Ising model on the AlB₂-type lattice, with J₁, J₂, J₃ and h

The infinite AlB₂-type lattice consists of the integer points (x, y, z) with z even and x − y divisible by 3 (type A), or z odd and x − y not divisible by 3 (type B), with metric R² = 2x² + 2xy + 2y² + z². Each site has a spin σ = ±1, and H = Σ J σᵢσⱼ − Σ h σᵢ, counting each pair once, with couplings labelled by symmetry class.

class | R² | example | pairs per site
1 | 2 | (1,0,1) to (0,1,1), B–B | 1
2 | 3 | (0,0,0) to (1,0,1), A–B | 4
3 | 4 | (1,0,−1) to (1,0,1), B–B | 2/3

Bound the ground-state energy per site, E₀, for (J₁, J₂, J₃, h) = (5, −1, 1, 1), (−4, 1, 3, 1), (3, −2, −1, 1) and (3, −1, −1, 1).

With spatial averages M = ⟨σ⟩ and C = ⟨σᵢσⱼ⟩, the energy per site is E = J₁C₁ + 4J₂C₂ + (2/3)J₃C₃ − (1/3)hM_A − (2/3)hM_B. An inequality that holds in every state of a small cluster can be averaged over all the cluster's symmetry images. That makes it a linear constraint on these moments in any configuration, periodic or not. Below, a, b, c, … are the values on a cluster's sites, in order, and brackets give the classes of their pairs. Each step adds a constraint that the last optimum violates, and minimizes E again. The steps were picked from a wider search, with the final certificate known.

For (5, −1, 1, 1), E = −(1/3)M_A − (2/3)M_B + 5C₁ − 4C₂ + (2/3)C₃. Term by term, E ≥ −32/3 at the moments (M_A, M_B, C₁, C₂, C₃) = (1, 1, −1, 1, −1).
On the pair a (1,0,1), b (0,1,1) [types BB; in class 1], L₁ = ⟨(1−a)(1−b)⟩ = 1 − 2M_B + C₁ ≥ 0. It was −2 at the last optimum; now linear programming gives E ≥ −10 at (1, 0, −1, 1, −1).
On (0,0,0), (1,0,1) [types AB; in class 2], L₂ = ⟨(1−a)(1+b)⟩ = 1 − M_A + M_B − C₂ ≥ 0. It was −1; now E ≥ −29/3 at (0, 0, −1, 1, −1).
On the triangle a (0,0,0), b (1,0,1), c (0,1,1) [types ABB; bc in class 1; ab, ac in 2], ⟨(b+c−a)²⟩ = 3 + 2C₁ − 4C₂ ≥ 1, as the sum is odd, so L₃ = 1 + C₁ − 2C₂ ≥ 0. It was −2; now E ≥ −6 at (1, 0, −1, 0, −1).
The certificate is E + 6 = (1/3)L₁ + 2L₃ + (1/3)(1 − M_A) + (8/3)(1 + C₁) + (2/3)(1 + C₃), in which no term is negative. From above, a search of periodic cells suggests σ = −1 only where 4x − 4y + 3z ≡ 1, 11 mod 12 (6-site cell). Per cell 6 of 6, 12 of 24 and 4 of 4 pairs are antiparallel, which matches the optimum, so E₀ = −6.
Relative to the ordering energy (a uniformly random configuration’s energy minus this one’s), 6, the gap went 78%, 67%, 61%, 0, and dropping one constraint reopens it to 11% (L₁) or 61% (L₃). For general couplings the multipliers are h/3 on L₁, −2J₂ on L₃, h/3 on (1 − M_A), (3J₁ + 6J₂ − h)/3 on (1 + C₁) and 2J₃/3 on (1 + C₃). Varying h alone, the proof holds for 0 ≤ h ≤ 9.

For (−4, 1, 3, 1), E = −(1/3)M_A − (2/3)M_B − 4C₁ + 4C₂ + 2C₃. With L₁ to L₃, E ≥ −11 at (1, 1, 1, −1, −1).
On the sites of L₂, L₄ = ⟨(1−a)(1−b)⟩ = 1 − M_A − M_B + C₂ ≥ 0. It was −2; now E ≥ −31/3 at (−1, 1, 1, −1, −1).
On (1,0,−1), (1,0,1) [types BB; in class 3], L₅ = ⟨(1−a)(1−b)⟩ = 1 − 2M_B + C₃ ≥ 0. It was −2; now E ≥ −10 at (0, 0, 1, −1, −1).
On (1,0,−1), (0,0,0), (1,0,1) [types BAB; ab, bc in 2; ac in 3], (a+b+c)² ≥ 1 gives L₆ = 1 + 2C₂ + C₃ ≥ 0. It was −2; now E ≥ −19/3 at (1, 0, 1, 0, −1).
The certificate is E + 19/3 = (1/3)L₄ + (1/6)L₅ + (11/6)L₆ + 4(1 − C₁). Take σ = −1 on type A and σ = +1 on type B. Per cell 0 of 3, 12 of 12 and 0 of 2 pairs are antiparallel, and the moments are (−1, 1, 1, −1, 1), so E₀ = −19/3.
Relative to the ordering energy, 19/3, the gap went 74%, 63%, 58%, 0, and dropping one constraint reopens it to 11% (L₄), 5.3% (L₅) or 58% (L₆).

For (3, −2, −1, 1), E = −(1/3)M_A − (2/3)M_B + 3C₁ − 8C₂ − (2/3)C₃. With L₁ to L₆, E ≥ −20/3 at (1, 1, 1, 1, 1).
The certificate is E + 20/3 = (1/3)L₁ + (8/3)L₃ + (1/3)(1 − M_A) + (8/3)(1 − C₂) + (2/3)(1 − C₃). Take σ = +1 everywhere. Per cell 0 of 3, 0 of 12 and 0 of 2 pairs are antiparallel, which matches the optimum, so E₀ = −20/3.
Relative to the ordering energy, 20/3, dropping one constraint reopens the gap to 75% (L₃). Dropping just L₁ costs nothing. As C₁ = 1 + L₃ − 2(1 − C₂), and C₁ ≤ 1 always, any configuration within ε of E₀ has 1 − (3/4)ε ≤ C₁ ≤ 1.

For (3, −1, −1, 1), E = −(1/3)M_A − (2/3)M_B + 3C₁ − 4C₂ − (2/3)C₃. With L₁ to L₆, E ≥ −4 at (1, 0, −1, 0, 1).
The certificate is E + 4 = (1/3)L₁ + 2L₃ + (1/3)(1 − M_A) + (2/3)(1 + C₁) + (2/3)(1 − C₃). Take σ = −1 only where x − y ≡ 1 mod 3 (3-site cell). Per cell 3 of 3, 6 of 12 and 0 of 2 pairs are antiparallel, which matches the optimum, so E₀ = −4.
Relative to the ordering energy, 4, dropping one constraint reopens the gap to 8.3% (L₁) or 92% (L₃). As C₂ = −(1/2)L₃ + (1/2)(1 + C₁), any configuration within ε of E₀ has −(1/4)ε ≤ C₂ ≤ (3/4)ε.

The searches whose results were kept took under 0.01 s, with candidate clusters and inequalities already listed.